Delsarte–Yudin bounds for 96 particles on the sphere S⁷ with the logarithmic repulsion −ln r

N = 96 classical particles lie on the unit sphere in ℝ⁸, and r is the chord between two. The energy E sums −ln r over all 4560 pairs, and E₀ is its minimum.

Bounds are rounded outwards (lower ones down, upper ones up). Gaps come from the printed bounds.

With t = x·y = 1 − r²/2, a pair has f(t) = −½ ln(2 − 2t). The zonal polynomials of S⁷ are P₁ = t, P₂ = (8t² − 1)/7, P₃ = (10t³ − 3t)/7, P₄ = (40t⁴ − 20t² + 1)/21, P₅ = (56t⁵ − 40t³ + 5t)/21, P₆ = (896t⁶ − 840t⁴ + 180t² − 5)/231, … By the addition theorem, each structure factor S_k = 1 + (1/48) Σ_pairs P_k(t) is a sum of squares. For h = Σ c_k P_k,
E = 4608 c₀ − 48 h(1) + Σ_pairs (f − h) + 48 Σ_(k≥1) c_k S_k,
so E₀ ≥ 4608 c₀ − 48 h(1) if h ≤ f and c₁, c₂, … ≥ 0.

Where should h touch f? The uniform moments are ⟨t^j⟩ = 0, 1/8, 0, 3/80, 0, 1/64, … If S₁ to S_m vanished, a particle's 95 partners would have Σ t^j = 96⟨t^j⟩ − 1 = −1, 11, −1, 13/5, −1, 1/2, … up to j = m. Rule m, the Gauss or Radau quadrature for these sums, puts w partners at each root t of a polynomial. As f's derivatives are nonnegative, its Hermite interpolant there is an h ≤ f. Each has c_k ≥ 0, and proves E₀ ≥ 48 Σ w f. The last column is the rule's own 1 + Σ w P_(m+1)(t), which no real configuration can make negative. All entries are calculated from the unrounded t and w.
m | polynomial | t (w) | f(t) | lower bound | S_(m+1)
1 | 95t + 1 | −0.011 (95) | −0.3518 | −1605 | −13
2 | (t + 1)(47t − 5) | −1 (10.04), 0.106 (84.96) | −0.6931, −0.2903 | −1518.1 | −13
3 | 87t² + 7t − 10 | −0.382 (43.37), 0.301 (51.63) | −0.5082, −0.1674 | −1472.77 | −2.4
4 | (t + 1)(50t² − 3t − 5) | −1 (1.63), −0.288 (50.11), 0.348 (43.26) | −0.6931, −0.4730, −0.1330 | −1467.95 | −1.3
5 | 130t³ + 70t² − 25t − 7 | −0.703 (7.29), −0.206 (49.21), 0.371 (38.5) | −0.6128, −0.4404, −0.1147 | −1466.767 | 1.9
At m = 6, the rule has a root outside (−1, 1). Rule 5 has S₇ = 2.4, S₈ = 0.19, S₉ = 0.22, S₁₀ = 1.4, S₁₁ = 1.2, and nothing negative up to k = 20, so by duality those degrees add nothing.

For an explicit h of degree 5, round the nodes to −0.7, −0.7, −0.2, −0.2, 0.4, 0.4 (doubled where h is tangent). Calculated unrounded and shown to 6 decimals, f's divided differences are
order 0: −0.611888, −0.611888, −0.437734, −0.437734, −0.091161, −0.091161
order 1: 0.294118, 0.348307, 0.416667, 0.577623, 0.833333
order 2: 0.108378, 0.13672, 0.26826, 0.426184
order 3: 0.056684, 0.119582, 0.263207
order 4: 0.05718, 0.130569
order 5: 0.066717
h = −0.611888 + 0.294118(t + 0.7) + 0.108378(t + 0.7)² + 0.056684(t + 0.7)²(t + 0.2) + 0.05718(t + 0.7)²(t + 0.2)² + 0.066717(t + 0.7)²(t + 0.2)²(t − 0.4)
= −0.346747 + 0.498485t + 0.249122t² + 0.184293t³ + 0.150584t⁴ + 0.066717t⁵
= −0.30996 + 0.562113 P₁ + 0.283863 P₂ + 0.162364 P₃ + 0.079057 P₄ + 0.025019 P₅.
Here f − h = (t + 0.7)²(t + 0.2)²(t − 0.4)² f⁽⁶⁾(ξ)/720 ≥ 0, h(1) = 0.8025 and E₀ ≥ −1466.82.

The best of 379 numerical descents has, numerically, the same distances around every particle, with t from −1 to 0.500. Its verified energy gives −1466.767 ≤ E₀ ≤ −1466.109. Random positions average −1406.00, so the correlation energy (the amount that the upper bound saves) is 60.11. Relative to the correlation energy, the gap is 231% at degree 1, 86% at 2, 11% at 3, 3.1% at 4 and 1.1% at 5.

Of the remaining gap of 0.658, Σ (f − h) supplies 99.5% (all shares are uncertified, and from unrounded values). Here the trial's pairs are assigned to the relaxed optimum's nearest shell in t:
r | partners, relaxed | partners, trial | share of gap
1.122 | 38.5 | 37 | 41.0%
1.553 | 49.2 | 55 | 36.1%
1.846 | 7.29 | 3 | 22.4%
The S_k supply 0.5%. Forbidding P_k at degree 5 adds the last column to the relative gap. A 0 means zero within the solvers' tolerance.
k | c_k | relaxed S_k | trial S_k | share of gap | loss
1 | 0.561 | 0 | 0 | 0% | 1700%
2 | 0.282 | 0 | 0 | 0% | 229%
3 | 0.159 | 0 | 0 | 0% | 75%
4 | 0.0753 | 0 | 0.00085 | 0.5% | 10%
5 | 0.0230 | 0 | 0 | 0% | 2.0%

No slack term can exceed the gap, so a ground state has every r ≥ 0.25 (by interval bounds on the last f − h; the trial's least is 1.000) and S₁ ≤ 0.658/(48c₁) ≤ 0.025, or |Σx| ≤ 1.6.